When do the charges 1 and −2 bind the state (0,1,0)?

An electron in ℝ³ has H = −½Δ − 1/r_A + 2/r_B in atomic units, with A and B fixed R apart. In ξ = (r_A+r_B)/R and η = (r_B−r_A)/R, that state has axial angular momentum m = 0, no node in ξ and one node in η. We enclose the critical distance R* beyond which its energy E is negative.

Bounds are rounded outwards (lower ones down, upper ones up). Gaps and percentages come from the printed bounds, and the last table's shares are rounded down.

Far apart it is A's n = 2 parabolic state with n₁ = 0 and n₂ = 1, and E ≈ −1/8 + 2/R + 6/R², whose first two terms cancel at R = 16. By scaling, a level once bound stays so as R grows. At zero energy, 2r_Ar_B·H splits into X = −∂(ξ²−1)∂ + Rξ and Y = −∂(1−η²)∂ − 3Rη. The state is bound exactly when X's lowest eigenvalue α and Y's second β have α + β < 0.
Put κ² = 2R and x = κ(ξ−1). Expand in Laguerre functions, f = e^(−x/2) Σ cₖLₖ(x). X is the diagonal κ(2k+1) + κ²/2 + ¼, plus D†D with D = x d/dx + ½. D†D is a sum of squares, Σ ¼[k·cₖ₋₁ − (k+1)cₖ₊₁]². On series Σ (2l+1)uₗPₗ(η) of Legendre polynomials, Y has the form Σ [(2l+1)(l²+l−3R)uₗ² + 3R(l+1)(uₗ−uₗ₊₁)²]. Dropping squares lowers every eigenvalue, setting coefficients to zero raises it, and the negative pivots of Gaussian elimination count a form's negative eigenvalues. Forms are shown rounded, but their pivots come from the exact ones.

Take κ = 5.9, so R = 17.405, and drop the squares that reach k ≥ 3 or l ≥ 9. X − 23.5 leaves a tail ≥ 35.4 and
0.055c₀² + 11.86c₁² + 23.66c₂² + 0.25c₁² + 0.25(c₀ − 2c₂)²,
with the pivots 0.305 (c₀), 12.1 (c₁), 23.8 (c₂), so α ≥ 23.5. Y + 23.5 leaves a tail ≥ 61.2 and this matrix:
l | diagonal | to l+1 | pivot
0 | 23.5 | −52.22 | 23.5
1 | 76.5 | −104.4 | −39.5
2 | 147.5 | −156.6 | 423
3 | 248.5 | −208.9 | 191
4 | 391.5 | −261.1 | 163
5 | 588.5 | −313.3 | 169
6 | 851.5 | −365.5 | 272
7 | 1193 | −417.7 | 701
8 | 1154 | – | 905
With one negative pivot, β ≥ −23.5, so R* ≥ 17.405.

Take κ = 6.1, so R = 18.605, and zero the coefficients with k ≥ 3 or l ≥ 9. X − 25.5 leaves the form
−0.545c₀² + 11.66c₁² + 23.86c₂² + 0.25c₁² + 0.25(c₀ − 2c₂)² + 0.25(2c₁)² + 0.25(3c₂)²,
with the pivots −0.295 (c₀), 12.9 (c₁), 28.0 (c₂), so α < 25.5. Y + 25.5 leaves this matrix:
l | diagonal | to l+1 | pivot
0 | 25.5 | −55.82 | 25.5
1 | 82.5 | −111.6 | −39.7
2 | 157.5 | −167.4 | 472
3 | 262.5 | −223.3 | 203
4 | 409.5 | −279.1 | 164
5 | 610.5 | −334.9 | 136
6 | 877.5 | −390.7 | 50.8
7 | 1223 | −446.5 | −1782
8 | 1658 | – | 1769
With 2 negative pivots, β < −25.5, so R* < 18.605.

With R tuned, longer cuts close in on R*:
Laguerre terms | Legendre terms | R* ≥ | R* < | gap/R* | time
2 | 3 | 8.14 | none | – | 6 ms
2 | 5 | 13.5 | 27.7 | 78% | 8 ms
2 | 7 | 17.0 | 18.4 | 7.7% | 6 ms
3 | 9 | 18.096 | 18.112 | 0.088% | 7 ms
3 | 11 | 18.10836 | 18.10927 | 0.0050% | 8 ms
4 | 11 | 18.10836 | 18.10927 | 0.0050% | 10 ms
6 | 11 | 18.109164 | 18.109206 | 0.00023% | 20 ms
6 | 13 | 18.1091944 | 18.1092011 | 3.7×10⁻⁵% | 20 ms
The estimate 16 was 12% too small.

Past 18.1, separation at E < 0 encloses the energy:
R | E | share of −1/8, at least | large-R series
20 | [−0.0122, −0.0121] | 9.6% | −0.0100
24 | [−0.0321, −0.0320] | 25% | −0.0313
29 | [−0.0492, −0.0491] | 39% | −0.0489
36 | [−0.0649, −0.0648] | 51% | −0.0648
54 | [−0.0859, −0.0858] | 68% | −0.0859
91 | [−0.103, −0.102] | 81% | −0.102